N-representability conditions along a potential curve: starting from one C–H σ bond and one C–Se π bond of selenoformaldehyde

We compare three geometries.
A. Selenoformaldehyde (CH₂Se, SMILES C=[Se]). Bond lengths in Å: C–Se 1.74; C–H3 1.08.
B. Selenoformaldehyde, with its C–H3 and C–H4 bonds stretched from 1.08 to 1.25 Å. Bond lengths in Å: C–Se 1.74.
C. Selenoformaldehyde, with its C–H3 and C–H4 bonds stretched from 1.08 to 1.55 Å. Bond lengths in Å: C–Se 1.74.

We keep 4 electrons in 4 atom-centred combinations of RHF/def2-SVP orbitals, and freeze the other 38. They are 1 = sp(C→H3), 2 = s(H3), 3 = p(C), 4 = p(Se).

H = Σ h_pq E_pq + ½ Σ (pq|rs)(E_pq E_rs − δ_qr E_ps), where E_pq = a_p†a_q + b_p†b_q, and a and b annihilate up and down electrons. Our bounds are for this finite model, defined by these rounded integrals, with h_pq = h_qp, (pq|rs) = (qp|rs) = (rs|pq) and all others zero. All energies are in millihartree. H leaves out the nuclear repulsion and the frozen electrons' energy, which change with the geometry, so only the gaps can be compared between geometries. Each integral is given at A/B/C.
h11 = −1801/−1747/−1645, h22 = −1446/−1407/−1313, h33 = −1608/−1562/−1497, h44 = −1127/−1120/−1115, h12 = −437/−333/−207, h34 = −80/−83/−87
(11|11) = 816/781/716, (11|22) = 506/461/391, (11|33) = 602/588/565, (11|44) = 257/254/251, (22|22) = 800/760/693, (22|33) = 374/346/304, (22|44) = 199/191/180, (33|33) = 597/598/603, (33|44) = 271/271/271, (44|44) = 432/432/433
(12|12) = 16/14/11, (13|13) = 64/60/54, (14|14) = 1/1/2, (23|23) = 5/4/3, (24|24) = 0/0/1, (34|34) = 5/5/5
(11|12) = 8/3/−4, (11|34) = −19/−18/−16, (22|12) = 30/19/7, (22|34) = −5/−4/−2, (33|12) = −9/−11/−14, (33|34) = −11/−11/−10, (44|12) = −4/−4/−5, (44|34) = 0/0/1
(12|34) = 1/1/1, (13|14) = −7/−6/−6, (13|23) = 3/3/2, (13|24) = 1/1/1

We want one set of conditions that bounds the energy E of the lowest singlet well at all three geometries. Which are needed where? The variational 2-RDM (two-electron reduced density matrix) lower bound, or bootstrap, is a semidefinite program. Its unknowns are the one- and two-body moments (expectation values), and it minimizes ⟨H⟩ under conditions that the true state meets. The moments that it finds, the minimizer, need not be those of any state. They can be taken real, and averaged over spin rotations and the changes of orbitals' signs that leave H unchanged. We start with the sum rules ⟨N⟩ = 4, ⟨E_pq N⟩ = 4⟨E_pq⟩ and ⟨S²⟩ = 0, and with ⟨O†O⟩ ≥ 0 for every O that removes two electrons (the P condition), adds two (Q) or moves one (G). At each step we try further conditions, going on to larger ones, up to a limit, if none gains much. We shortlist them by their results, and from that list keep the cheapest that lowers the largest gap at least two thirds as much as the best.

For orbital 1, say, α1 = a1†a1, β1 = b1†b1, α1′ = 1 − α1, n1 = E11, q1 = n1 − 1, S1 is its spin, and s1 projects on single occupation. Numbers are computed in floating point unless they are called proved. Proved bounds are rounded outwards. Unproved energies and gains can be off by 1 in their last digit, as we round them so that they add up. Working uses the printed numbers, an expectation value given without working uses the unrounded moments, and a 0 may be a small number rounded.

The upper bounds come from trial states. Their main configurations are given as the number of electrons in each orbital, with their weights rounded down.
At A, the lowest singlet eigenvector is at −4648.798, with 1111 41.7%, 2011 19.1%, 0211 11.1%, 1102 10.8%, 2002 6.3%, 1120 4.9%.
At B, the lowest singlet eigenvector is at −4413.067, with 1111 43.4%, 2011 17.1%, 1102 11.7%, 0211 10.9%, 2002 6.3%, 1120 5.0%.
At C, the lowest singlet eigenvector is at −4074.445, with 1111 47.2%, 2011 13.9%, 1102 13.2%, 0211 9.9%, 2002 5.9%, 1120 5.1%.

Step 1. P, Q and G leave gaps of 1.858, 2.236 and 2.896.

We look at A. We show a few of the moments, rounded, in units of 10⁻⁴. We mostly pick ones that differ a lot from the trial state's, or that a test below depends on.
moment | meaning | trial state | minimizer
S1·S2 | spin correlation of sp(C→H3) and s(H3) | −4303 | −4355
S1·S3 | spin correlation of sp(C→H3) and p(C) | 186 | 263
S1·S4 | spin correlation of sp(C→H3) and p(Se) | −197 | −264
S2·S3 | spin correlation of s(H3) and p(C) | −197 | −263
S2·S4 | spin correlation of s(H3) and p(Se) | 186 | 262
E21² | a pair from sp(C→H3) to s(H3) | 4031 | 3981
E31E41 | electrons from sp(C→H3) to p(C) and from sp(C→H3) to p(Se) | 96 | 279
Against the trial state, the minimizer changes the terms of H that move no electrons by −3.58. Among the others, it saves most on moving two electrons from sp(C→H3) to p(C) and p(Se) (−0.26), then a pair from sp(C→H3) to s(H3) (−0.08), then two electrons from sp(C→H3) and s(H3) to p(C) (−0.08).

To find the numbered tests, we scan thousands of simple inequalities at the minimizer, and pick a few that it breaks, favouring short ones with a large estimated gain. For contrast, we sometimes add one that it meets.

Erdahl's T2 condition is ⟨O†O + OO†⟩ ≥ 0 for any sum O of products of a creator followed by two annihilators. The three-body terms cancel.
(1) This tests the spins and occupations of sp(C→H3), s(H3) and p(C) with the T2 operators u = b1†a1a2 and v = b3†a2a3, writing (u,v) for ⟨u†v + vu†⟩.
(u,u) = ⟨α1β1′α2 + α1′β1α2′⟩ = ⟨½ s1 + ⅔ S1·S2⟩ = ½(5808) + ⅔(−4355) ≈ 0.7
(v,v) = ⟨α2α3β3′ + α2′α3′β3⟩ = ⟨½ s3 + ⅔ S2·S3⟩ = ½(7233) + ⅔(−263) ≈ 3441
(u,v) = ⟨a1†b3†b1a3⟩ = ⟨−⅔ S1·S3⟩ = −⅔(263) ≈ −175
For O = 20u + v, (O,O) = 400(0.7) + 3441 + 40(−175) = −3279, which is impossible. The trial state gives 1653.

We look at B.
moment | meaning | trial state | minimizer
S1·S3 | spin correlation of sp(C→H3) and p(C) | 231 | 319
S2·S4 | spin correlation of s(H3) and p(Se) | 231 | 318
S3·S4 | spin correlation of p(C) and p(Se) | −5341 | −5387
E31E32 | electrons from sp(C→H3) to p(C) and from s(H3) to p(C) | −76 | −251
E31E41 | electrons from sp(C→H3) to p(C) and from sp(C→H3) to p(Se) | 90 | 319
Against the trial state, the minimizer changes the terms of H that move no electrons by −4.20. Among the others, it saves most on moving two electrons from sp(C→H3) to p(C) and p(Se) (−0.28), then two electrons from sp(C→H3) and s(H3) to p(C) (−0.10).

(2) This tests the spins and occupations of sp(C→H3), p(C) and p(Se) with the T2 operators u = b3†a3a4 and v = b1†a1a4.
(u,u) = ⟨α3β3′α4 + α3′β3α4′⟩ = ⟨½ s3 + ⅔ S3·S4⟩ = ½(7184) + ⅔(−5387) ≈ 0.7
(v,v) = ⟨α1β1′α4 + α1′β1α4′⟩ = ⟨½ s1 + ⅔ S1·S4⟩ = ½(6082) + ⅔(−320) ≈ 2828
(u,v) = ⟨−a1†b3†b1a3⟩ = ⟨⅔ S1·S3⟩ = ⅔(319) ≈ 213
For O = 14u − v, (O,O) = 196(0.7) + 2828 − 28(213) ≈ −2999, which is impossible. The trial state gives 851.

We look at C.
moment | meaning | trial state | minimizer
S1·S2 | spin correlation of sp(C→H3) and s(H3) | −4887 | −4967
S1·S3 | spin correlation of sp(C→H3) and p(C) | 327 | 428
S2·S4 | spin correlation of s(H3) and p(Se) | 327 | 427
S3·S4 | spin correlation of p(C) and p(Se) | −5303 | −5381
E31E41 | electrons from sp(C→H3) to p(C) and from sp(C→H3) to p(Se) | 82 | 379
Against the trial state, the minimizer changes the terms of H that move no electrons by −5.13. Among the others, it saves most on moving two electrons from sp(C→H3) to p(C) and p(Se) (−0.36), then a pair from sp(C→H3) to p(C) (−0.15).

T1 is like T2, but for products of three annihilators.
(3) This tests the spins and occupations of s(H3), p(C) and p(Se) with the T1 operators u = b2a3a4, v = a1b1a2 and w = a2b3a4.
(u,u) = ⟨β2α3α4 + β2′α3′α4′⟩ = ⟨¼ + ¼ q2q3 + ¼ q2q4 + ¼ q3q4 − ⅓ S2·S3 − ⅓ S2·S4 + ⅓ S3·S4⟩ = 2
(v,v) = ⟨α1β1α2 + α1′β1′α2′⟩ = ⟨½ − ½ s1 + ½ q1q2⟩ = 0
(w,w) = ⟨α2β3α4 + α2′β3′α4′⟩ = ⟨¼ + ¼ q2q3 + ¼ q2q4 + ¼ q3q4 − ⅓ S2·S3 + ⅓ S2·S4 − ⅓ S3·S4⟩ = 3874
(u,v) = 0
(u,w) = ⟨−a2†b3†b2a3⟩ = ⟨⅔ S2·S3⟩ = −286
(v,w) = ⟨−a4†b3†b1a1⟩ = ⟨−½ E31E41⟩ = −189
For O = 11u + 5v + w, (O,O) = 121(2) + 25(0) + 3874 + 110(0) + 22(−286) + 10(−189) = −4066, which is impossible. The trial state gives 872.

(4) W = 8 S1·S2 + 3 S1·S4 vanishes unless sp(C→H3) has an unpaired electron. If only orbital 2 has one too, W ≥ −6, and if only 4 has, W ≥ −9/4. If both have, W is 11/4 in the quartet and −25/4 or ¾ in the doublets. So W ≥ −(25/4) s1.
⟨(25/4) s1 + 8 S1·S2 + 3 S1·S4⟩ = (25/4)(6626) + 8(−4967) + 3(−430) = 386.5, so it holds. The trial state gives 826.

(5) This tests the spins and occupations of sp(C→H3), s(H3) and p(C) with the T2 operators u = a3†a1a2 and v = b3†b1a2.
(u,u) = ⟨α1α2α3′ + α1′α2′α3⟩ = ⟨¼ + ¼ q1q2 − ¼ q1q3 − ¼ q2q3 + ⅓ S1·S2 − ⅓ S1·S3 − ⅓ S2·S3⟩ = 2500 + ¼(−3374) − ¼(−480) − ¼(479) + ⅓(−4967) − ⅓(428) − ⅓(−430) = 1.75
(v,v) = ⟨β1α2β3′ + β1′α2′β3⟩ = ⟨¼ + ¼ q1q2 − ¼ q1q3 − ¼ q2q3 − ⅓ S1·S2 − ⅓ S1·S3 + ⅓ S2·S3⟩ = 2500 + ¼(−3374) − ¼(−480) − ¼(479) − ⅓(−4967) − ⅓(428) + ⅓(−430) ≈ 3026
(u,v) = ⟨a1†b3†b1a3⟩ = ⟨−⅔ S1·S3⟩ = −⅔(428) ≈ −285
For O = 12u + v, (O,O) = 144(1.75) + 3026 + 24(−285) = −3562, which is impossible. The trial state gives 1533. Mixing in 3562/5095 ≈ 70% of the trial state would repair it, so alone it can close at most that much of the gap.

Braces limit O to some orbitals. Three sets in braces give the orbitals for each of O's three factors. Doublet or quartet limits O to that spin. We can ask that a few orbitals have a positive reduced density matrix, with only the electron numbers and spins that the other orbitals can complete. Its higher moments are new unknowns, shared with any other condition on those orbitals.
A condition's cost is its number of Lagrange multipliers: one for an equation or inequality, and r(r + 1)/2 for each spin block with r rows, which makes 424 for P, Q and G. Its gain is the rise in the bound when we add it and solve again.
To search for good orbitals for a type of condition, we estimate the gains of many choices at one geometry, solve with up to three of the most promising, and list the best at that geometry. Other candidates may just take the orbitals of a numbered test. In all we solve with 20 conditions, and list 12.
condition | cost | gain at A | gain at B | gain at C | largest gap
(5) alone | 1 | 0.271 | 0.505 | 0.770 | 2.126
(1) with any coefficients | 3 | 0.388 | 0.544 | 0.806 | 2.090
(3) with any coefficients | 6 | 0.538 | 0.680 | 0.855 | 2.041
T1 on {2}{3}{1,4} | 13 | 0.543 | 0.673 | 0.844 | 2.052
density matrix of {1,2} | 15 | 0.009 | 0.010 | 0.013 | 2.883
(1) for every choice of orbitals | 24 | 0.522 | 0.576 | 0.559 | 2.337
(2) for every choice of orbitals | 24 | 0.517 | 0.693 | 0.785 | 2.111
T1 on {2}{1,3}{1,4} | 34 | 0.826 | 0.992 | 1.199 | 1.697
doublet T2 on {3,4}†{1,2}{1,2} | 36 | 0.963 | 1.233 | 1.697 | 1.199
T1 on {1,2,3} | 37 | 1.101 | 1.298 | 1.509 | 1.387
T2 on {1,3}†{4}{1,3} | 46 | 0.642 | 0.822 | 1.093 | 1.803
T1 on {1,2}{1,2}{2,3,4} | 58 | 1.390 | 1.670 | 2.086 | 0.810
We keep doublet T2 on {3,4}†{1,2}{1,2}, and the gaps become 0.895, 1.003 and 1.199.

Step 2. The largest gap is at C.
moment | meaning | trial state | minimizer
q1q3 | excess electrons in sp(C→H3) times excess electrons in p(C) | −439 | −539
S1·S4 | spin correlation of sp(C→H3) and p(Se) | −361 | −326
S2·S3 | spin correlation of s(H3) and p(C) | −361 | −328
E31² | a pair from sp(C→H3) to p(C) | −96 | −255
E41E23 | electrons from sp(C→H3) to p(Se) and from p(C) to s(H3) | −3999 | −3897

(6) This tests the amplitude for moving two electrons from sp(C→H3) and p(C) to s(H3) and p(Se) with the T1 operators u = b1a3a4, v = a1a3b4 and w = a2a4b4.
(u,u) = ⟨β1α3α4 + β1′α3′α4′⟩ = ⟨¼ + ¼ q1q3 + ¼ q1q4 + ¼ q3q4 − ⅓ S1·S3 − ⅓ S1·S4 + ⅓ S3·S4⟩ = 7
(v,v) = ⟨α1α3β4 + α1′α3′β4′⟩ = ⟨¼ + ¼ q1q3 + ¼ q1q4 + ¼ q3q4 + ⅓ S1·S3 − ⅓ S1·S4 − ⅓ S3·S4⟩ = 3754
(w,w) = ⟨α2α4β4 + α2′α4′β4′⟩ = ⟨½ − ½ s4 + ½ q2q4⟩ = 1186
(u,v) = ⟨−a1†b4†b1a4⟩ = ⟨⅔ S1·S4⟩ = −217
(u,w) = ⟨a2†b4†b1a3⟩ = ⟨⅙ E21E43 + ⅓ E41E23⟩ = −72
(v,w) = ⟨a2†a4†a3a1⟩ = ⟨⅙ E21E43 − ⅙ E41E23⟩ = 1876
For O = 8u + v − w, (O,O) = 64(7) + 3754 + 1186 + 16(−217) − 16(−72) − 2(1876) = −684, which is impossible. The trial state gives 64.

We solve with 17 conditions, and list 8.
condition | cost | gain at A | gain at B | gain at C | largest gap
(6) alone | 1 | 0.045 | 0.143 | 0.223 | 0.976
density matrix of {1,2} | 15 | 0.000 | 0.000 | 0.000 | 1.199
(6) for every choice of orbitals | 24 | 0.050 | 0.174 | 0.236 | 0.963
doublet T2 on {1,2}†{3,4}{3,4} | 36 | 0.110 | 0.124 | 0.097 | 1.102
T1 on {1,2,3} | 37 | 0.393 | 0.356 | 0.229 | 0.970
density matrix of {1,3,4} | 78 | 0.838 | 0.872 | 0.838 | 0.361
T1 on {1,3,4}{1,3,4}{2,3,4} | 163 | 0.809 | 0.845 | 0.831 | 0.368
quartet T2 on {1,3,4}†{1,3,4}{2,3,4} | 171 | 0.809 | 0.845 | 0.831 | 0.368
We keep the density matrix of {1,3,4}, and the gaps become 0.057, 0.131 and 0.361.

Step 3. The largest gap is at C.
moment | meaning | trial state | minimizer
q1 | excess electrons in sp(C→H3) | 784 | 771
s2 | s(H3) singly occupied | 6561 | 6576
q1q3 | excess electrons in sp(C→H3) times excess electrons in p(C) | −439 | −462
E31² | a pair from sp(C→H3) to p(C) | −96 | −103
E41E32 | electrons from sp(C→H3) to p(Se) and from s(H3) to p(C) | 168 | 184

(7) This tests the amplitude for moving two electrons from sp(C→H3) and s(H3) to p(C) and p(Se) with the T1 operators u = a1a2b2, v = b2a3a4 and w = a2a4b4.
(u,u) = ⟨α1α2β2 + α1′α2′β2′⟩ = ⟨½ − ½ s2 + ½ q1q2⟩ = 4
(v,v) = ⟨β2α3α4 + β2′α3′α4′⟩ = ⟨¼ + ¼ q2q3 + ¼ q2q4 + ¼ q3q4 − ⅓ S2·S3 − ⅓ S2·S4 + ⅓ S3·S4⟩ = 23
(w,w) = ⟨α2α4β4 + α2′α4′β4′⟩ = ⟨½ − ½ s4 + ½ q2q4⟩ = 1213
(u,v) = ⟨a3†a4†a2a1⟩ = ⟨⅙ E31E42 − ⅙ E41E32⟩ = −12
(u,w) = ⟨−a4†b4†b2a1⟩ = ⟨−½ E41E42⟩ = 24
(v,w) = ⟨a2†b4†b2a3⟩ = ⟨⅙ E43 + ⅙ E43q2 + ⅓ E23E42⟩ = 32
For O = 20u + 10v − w, (O,O) = 400(4) + 100(23) + 1213 + 400(−12) − 40(24) − 20(32) = −1287, which is impossible. The trial state gives 475. So alone it can close at most 1287/1762 ≈ 73% of the gap.

T2′ extends T2 by letting each of its two squares add its own single annihilators, on any of the same orbitals, to O.
We solve with 14 conditions, and list 8.
condition | cost | gain at A | gain at B | gain at C | largest gap
(7) alone | 1 | 0.000 | 0.000 | 0.002 | 0.359
density matrix of {1,2} | 15 | 0.000 | 0.000 | 0.000 | 0.361
doublet T2 on {1,2}†{3,4}{3,4} | 36 | 0.000 | 0.013 | 0.064 | 0.297
T1 on {1,2,3} | 37 | 0.000 | 0.000 | 0.000 | 0.361
quartet T2 on {3,4}†{1,3,4}{2,3,4} | 78 | 0.000 | 0.030 | 0.105 | 0.256
T2′ on {1,2} | 81 | 0.000 | 0.000 | 0.000 | 0.361
T2′ on {1,2}†{3,4}{3,4} | 139 | 0.000 | 0.013 | 0.064 | 0.297
all of T1 | 220 | 0.026 | 0.070 | 0.207 | 0.154
We keep all of T1, and the gaps become 0.031, 0.061 and 0.154.

The non-parallelity error, the largest gap less the smallest, has gone from 1.038 to 0.123. For comparison, P, Q and G would leave 0.055, 0.103 and 0.254 with all of T1 at a cost of 220, or 0.000, 0.012 and 0.066 with all of T2′ at a cost of 2928.

For the conditions that we kept, the Lagrange multipliers write H as a constant plus terms with nonnegative expectation values (a sum-of-squares certificate, too long to print). Rounding them and the trial states, checking in exact arithmetic and rounding the result outwards proves −4648.830 ≤ E(A) ≤ −4648.797, −4413.128 ≤ E(B) ≤ −4413.066 and −4074.599 ≤ E(C) ≤ −4074.444.
Evaluating the certificate in the trial state shows where the remaining gap at C is, rounded so as to add up: 0.050 in P, 0.016 in Q, 0.084 in G, 0.003 in the density matrix of {1,3,4} and 0.001 in all of T1. The other condition has under 0.001.